Certifying the spin gap of a seven-site cluster with 12 bonds in the extended Hubbard model

The seven sites have one orbital each, and the 12 bonds are 1–2–3–4–5–6, 1–3, 1–4, 1–5, 2–4, 2–5, 3–5 and 4–7. The Hamiltonian is H = −t Σ hᵢⱼ + U Σ nᵢ↑nᵢ↓ + V Σ (nᵢ − 1)(nⱼ − 1), where hᵢⱼ = Σσ (c†ᵢσ cⱼσ + h.c.) hops along a bond. Here t = 1, U = 3 and V = 0.5 on the bonds, so energies are in units of t.

For seven electrons in this finite lattice model, E(S) is the lowest energy with total spin S. Which spin lies lowest, and by how much?

Bounds are rounded outwards (lower ones down, upper ones up, after a tiny safety margin that can shift even round values). Gaps and percentages come from the rounded numbers.

The one-electron levels are −4.100, −0.618, −0.339, 1 (twice), 1.439 and 1.618, so seven free electrons leave an open shell, with one in the two orbitals at 1. That level is spanned by |1⟩ − |2⟩ and |1⟩ − |3⟩. The odd ring on sites 1, 2 and 4 puts the graph outside Lieb's theorem.

S | multiplets | free electrons | E(S) ≤ (numerical eigenvector)
1/2 | 784 | −9.11 | −5.478
3/2 | 392 | −7.78 | −4.952
5/2 | 48 | −5.72 | −3.739
7/2 | 1 | 0.00 | 0.001

The trial states suggest Δ = E(3/2) − E(1/2) ≈ 0.526, but a positive lower bound on Δ needs a lower bound on E(3/2) above −5.478. We minimize ⟨H⟩ over moments for which ⟨A†B⟩ is a positive semidefinite matrix, and verify the dual solution in interval arithmetic. The sector enters as ⟨A†Z⟩ = 0 for Z = Σnᵢ − 7 and the total Sᶻ − S and S⁺, which annihilate a multiplet's top state. Moments are averaged over the 12 permutations of the sites that preserve H. Rung 0 draws A and B from 1, cᵢσ, nᵢ, nᵢ↑nᵢ↓, cᵢ↑cᵢ↓ and the spins Sᵢ, and each later rung adds a family, all together with adjoints, spin-rotated images and i ↔ j.

rung | added | moments | seconds | E(1/2) ≥ | E(3/2) ≥ | Δ ≥ | Δ ≤
0 | – | 91 and 91 | 0.1 | −8.348 | −7.517 | −2.039 | 3.396
1 | nᵢ↓cᵢ↑ on the 7 sites | 127 and 127 | 0.1 | −6.248 | −5.539 | −0.061 | 1.296
2 | c†c and cc on all 21 pairs (the D, Q and G conditions) | 409 and 409 | 1.4 | −5.539 | −4.983 | 0.495 | 0.587
3 | Sᶻᵢcⱼ↑ + S⁻ᵢcⱼ↓ on the 12 bonds | 508 and 508 | 2.3 | −5.517 | −4.972 | 0.506 | 0.565
4 | nᵢcⱼ↑ on the 12 bonds | 657 and 657 | 3.4 | −5.516 | −4.970 | 0.508 | 0.564
5 | c†ⱼ↓cᵢ↑cᵢ↓ on the 12 bonds | 844 and 844 | 4.4 | −5.500 | −4.963 | 0.515 | 0.548
6 | Sᶻᵢcₖ↑ + S⁻ᵢcₖ↓ on the 8 pairs i, k two bonds apart | 1074 and 1074 | 7.4 | −5.494 | −4.962 | 0.516 | 0.542

Rung 2 is the first to prove Δ > 0, and the last bracket is 4.9% as wide as the expected gap. For the other spins, rung 1 without the condition on S⁺ gives E(S) ≥ −3.997 for all S ≥ 5/2. So the ground state is a doublet, and these bounds put every other spin at least 0.516 higher. Here the sectors are small enough for verified Cholesky factorizations of H − E. With the numerical eigenvectors they give −5.4789 ≤ E(1/2) ≤ −5.4788 and −4.9528 ≤ E(3/2) ≤ −4.9527, so 0.5260 ≤ Δ ≤ 0.5262. The differences of each rung's two lower bounds, 0.709, 0.556, 0.545, 0.546, 0.537 and 0.532 from rung 1 on, are only estimates. At rung 6, a rotation-invariant mixture with only ⟨S²⟩ ≥ 15/4 has 486 moments and gives E(3/2) ≥ −5.054, a loss of 0.092. Keeping Sᶻ = 3/2 but dropping the condition on S⁺ gives −4.962, with no loss at these digits.

Some uncertified moments at rung 6, beside the symmetry-averaged trial states', are:

moment | S = 1/2, optimum | S = 1/2, trial | S = 3/2, optimum | S = 3/2, trial
⟨Sᶻ₁⟩ | 0.161 | 0.161 | 0.395 | 0.395
⟨Sᶻ₄⟩ | −0.012 | −0.011 | −0.068 | −0.070
⟨Sᶻ₆⟩ | 0.021 | 0.020 | 0.227 | 0.228
⟨h₁₂⟩ | 0.685 | 0.690 | 0.138 | 0.138
⟨h₁₄⟩ | 0.400 | 0.398 | 0.644 | 0.646
⟨h₄₅⟩ | 0.377 | 0.373 | 0.276 | 0.273
⟨h₄₇⟩ | 1.581 | 1.587 | 1.282 | 1.286
electrons per orbital at −0.618 | 1.836 | 1.837 | 1.819 | 1.821
electrons per orbital at −0.339 | 1.679 | 1.687 | 1.009 | 1.009
electrons per orbital at 1.000 | 0.586 | 0.583 | 0.999 | 1.000
electrons per orbital at 1.439 | 0.216 | 0.213 | 0.087 | 0.083
electrons per orbital at 1.618 | 0.144 | 0.145 | 0.136 | 0.135

For other values of V the first rungs give these lower bounds on Δ.

V | E(1/2) ≤ | E(3/2) ≤ | difference | rung 1 | rung 2 | rung 3 | rung 4 | rung 5 | rung 6
0 | −5.067 | −4.601 | 0.466 | −0.042 | 0.424 | 0.441 | 0.445 | 0.454 | 0.456
0.375 | −5.371 | −4.861 | 0.510 | −0.052 | 0.477 | 0.490 | 0.492 | 0.499 | 0.501
0.75 | −5.705 | −5.143 | 0.562 | −0.081 | 0.535 | 0.544 | 0.547 | 0.551 | 0.553
1.5 | −6.488 | −5.780 | 0.708 | −0.201 | 0.692 | 0.692 | 0.696 | 0.697 | 0.697
3 | −8.905 | −7.451 | 1.454 | −0.685 | 1.354 | 1.354 | 1.372 | 1.387 | 1.392